A sum of squares for a Kitaev–Γ model on an infinite chain

Each site has a spin ½ with Pauli matrices X, Y, Z, and a string is a product of these. H is the sum of h over all shifts of the site numbers. Enclose the ground-state energy per site, e₀, for
  (a) h = −4X₁X₂ − Y₁Z₂ − Z₁Y₂
  (b) h = X₁X₂ + 2Y₁Z₂ + 2Z₁Y₂

Bounds are rounded outwards (lower ones down, upper ones up). Unless stated otherwise, percentages come from the rounded numbers as printed.

(a) Giving each term its own lowest eigenvalue, e₀ ≥ −6. The aim is to write the energy as a constant plus squares A†A, whose means cannot be negative. H is unchanged by shifts. Average the ground state over them, and write ≃ between operators that then have equal means. In A†A, two strings with real coefficients leave a cross term only if they commute, and a relative factor i reverses that. Take
  A₁ = 2 + 2X₂X₃ − 9Z₂Y₃ + 8iX₁Y₂Y₃
    A₁†A₁ = 153 + 8X₂X₃ − 36Z₂Y₃ − 36Y₂Z₃ − 144X₁X₂ ≃ 153 − 136X₁X₂ − 36Z₁Y₂ − 36Y₁Z₂
Let W = A₁†A₁, and compare it with the energy term by term:
operator | coefficient in W | in 36h
X₁X₂ | −136 | −144
Y₁Z₂ | −36 | −36
Z₁Y₂ | −36 | −36
1 | 153 | 0
So 36h ≃ W − 153 − 8X₁X₂. As ⟨W⟩ ≥ 0 and no string's mean exceeds 1 in size, e₀ ≥ (−153 − 8)/36 = −161/36 ≥ −4.4723.

For an upper bound, take the state (unnormalized, with Z = 1 on ↑), repeated every two sites:
  4|↑↑⟩ + (4 + i)|↑↓⟩ + (4 + i)|↓↑⟩ + 4|↓↓⟩ on sites 1 and 2, with ⟨X₁⟩ = ⟨X₂⟩ = 32/33, ⟨Y₁⟩ = ⟨Z₁⟩ = ⟨Y₂⟩ = ⟨Z₂⟩ = 0, ⟨X₁X₂⟩ = 1, ⟨Y₁Z₂⟩ = ⟨Z₁Y₂⟩ = 8/33
A term's mean is the product of its parts' means in the blocks. The terms of h and of its shift by 1 give e₀ ≤ [−4 − 8/33 − 8/33 − 4·(32/33)·(32/33)]/2 = −4490/1089 ≤ −4.1230.

Hence −4.4723 ≤ e₀ ≤ −4.1230, a gap of 8.5% of the trial energy's depth below the spectrum's mean (at 0). A ring of 12 sites gives −4.248 (uncertified).

(b) Term by term, e₀ ≥ −5. Average as before. Take
  A₁ = X₁X₂ + Y₁Z₂ + X₂X₃ − iY₁Y₂X₃
    A₁†A₁ = 4 + 2Z₁Y₂ + 2X₁X₃ − 2X₂X₃ + 2Y₁Z₂ ≃ 4 + 2Z₁Y₂ + 2X₁X₃ − 2X₁X₂ + 2Y₁Z₂
  A₂ = 5X₁ + 5X₂ − 2X₃ + 5iZ₁Z₂ − 5iY₁Y₂
    A₂†A₂ = 104 + 100X₁X₂ − 20X₁X₃ + 100Y₁Z₂ + 100Z₁Y₂ − 20X₂X₃ ≃ 104 + 80X₁X₂ − 20X₁X₃ + 100Y₁Z₂ + 100Z₁Y₂
Let W = 10A₁†A₁ + A₂†A₂:
operator | in W | in 60h
X₁X₂ | 10·(−2) + 80 = 60 | 60
Y₁Z₂ | 10·2 + 100 = 120 | 120
Z₁Y₂ | 10·2 + 100 = 120 | 120
X₁X₃ | 10·2 − 20 = 0 | 0
1 | 10·4 + 104 = 144 | 0
So 60h ≃ W − 144. As ⟨W⟩ ≥ 0, e₀ ≥ −12/5 = −2.4.

For an upper bound, take the state, repeated every two sites:
  3|↑↑⟩ − 2i|↑↓⟩ − i|↓↑⟩ on sites 1 and 2, with ⟨X₁⟩ = ⟨X₂⟩ = 0, ⟨Y₁⟩ = ⟨Y₁Z₂⟩ = −3/7, ⟨Z₁⟩ = 6/7, ⟨Y₂⟩ = ⟨Z₁Y₂⟩ = −6/7, ⟨Z₂⟩ = 3/7, ⟨X₁X₂⟩ = 2/7
The terms of h and of its shift by 1 give e₀ ≤ [2/7 + 2·(−3/7) + 2·(−6/7) + 2·(−6/7)·(6/7) + 2·(3/7)·(−3/7)]/2 = −101/49 ≤ −2.0612.

Hence −2.4 ≤ e₀ ≤ −2.0612, a gap of 16% of the trial energy's depth below the spectrum's mean (at 0). A ring of 12 sites gives −2.215. Of the unrounded lower bound's slack in that ring, in shares rounded to add up, the squares in turn hold 64%, 36%.